A strict-correlation bound on the ground state of three electrons hopping on 5 sites of a simple cubic lattice

A finite lattice model has three spin-polarized electrons, at most one per site. The sites are A (0,1,0), B (1,1,0), C (1,0,1), D (0,1,1), E (1,1,1). The screened pair energy 200 exp(−r/3)/r is rounded to w = 143, 88, 65 at squared distances r² = 1, 2, 3. A neutralizing background, −(3/5)Σ_j w_ij, gives the rounded site energies v = A −263, B −277, C −230, D −277, E −310. With n_i counting the particles on site i, the Hamiltonian is Ĥ = T + Σ v_i n_i + W, where W is the total repulsion and T hops with amplitude −t = −8 along the bonds AB, AD, BE, CE, DE. E₀ is its lowest eigenvalue.

Bounds are rounded outwards (lower ones down, upper ones up). Gaps come from the printed numbers.

The pair energies are
    B  C   D   E
A 143 65 143  88
B     88  88 143
C         88 143
D            143

Upper bounds. Without hopping, the best configuration (list of occupied sites) is BCD, with repulsion 88 + 88 + 88 = 264 and site energy −784, so E₀ ≤ −520. A trial vector from diagonalizing 10 states gives E₀ ≤ −526.17, with ⟨n⟩ = A 0.06, B 0.96, C 0.94, D 0.96, E 0.08. Gaps are relative to the 6.17 that hopping gains.

Lower bounds. For any potential u, Ĥ = (T + Σ (v_i + u_i) n_i) + (W − Σ u_i n_i). The first part describes free fermions, and is at least the sum of its lowest filled levels, which are rounded down here. The second is classical, and is at least its minimum over the 10 configurations.
1. Take u = 0. The filled levels sum to −314.43 − 280.28 − 277.00 = −871.71. The classical minimum is 264, at BCD. So E₀ ≥ −607.71 (gap 1322%).
2. Take u = −v, which leaves bare hopping. The filled levels sum to −17.09 − 5.30 + 0.00 = −22.39. The classical minimum is 264 − 784 = −520, at BCD. So E₀ ≥ −542.39 (gap 263%).
3. Take the mean field of the trial occupations, Σ_{j≠i} w_ij ⟨n_j⟩, rounded and shifted: u = (159, 3, 0, 3, 230). The filled levels sum to −275.41 − 274.00 − 230.42 = −779.83. The classical minimum is 296 − 389 = −93, at ACE. So E₀ ≥ −872.83 (gap 5618%).
4. Maximize over u, which is Kohn–Sham theory with the strictly correlated functional, and round: u = (66, 72, 0, 72, 110). The filled levels sum to −232.38 − 217.15 − 205.00 = −654.53. The classical minimum is 296 − 176 = 120, at ACE (tied with BCD and BDE). So E₀ ≥ −534.53 (gap 135%).

Before u is rounded, mixtures of the free ground states and of the classical minima share one density, A 0.19, B 0.81, C 0.96, D 0.81, E 0.23 (uncertified). The determinant of the filled levels is itself a trial state, with energy at most −513.4, which is worse than not hopping at all. The gap of 8.36 has two sources: the trial vector lies 5.36 above step 4's sum of levels and 3.00 above its classical minimum. Eight of the vector's likeliest configurations are
configuration | repulsion W | Σu | W − Σu above its minimum | probability
BCD | 88 + 88 + 88 = 264 | 144 | 0 | 0.874
BDE | 88 + 143 + 143 = 374 | 254 | 0 | 0.055
ABC | 143 + 65 + 88 = 296 | 138 | 38 | 0.023
ACD | 65 + 143 + 88 = 296 | 138 | 38 | 0.023
BCE | 88 + 143 + 143 = 374 | 182 | 72 | 0.0081
CDE | 88 + 143 + 143 = 374 | 182 | 72 | 0.0081
ABE | 143 + 88 + 143 = 374 | 248 | 6 | 0.0041
ADE | 143 + 88 + 143 = 374 | 248 | 6 | 0.0041

Changing the hopping, with u optimized anew and each gap relative to that hopping's gain:
t | E₀ ≥, with u = 0 | E₀ ≥, best u | E₀ ≤ | gap
3 | −601.4 | −523.83 | −520.91 | 321%
8 | −607.8 | −534.53 | −526.17 | 135%
30 | −654.5 | −588.96 | −575.39 | 24%
80 | −784.9 | −724.77 | −711.31 | 7.0%
300 | −1394.7 | −1338.18 | −1325.05 | 1.6%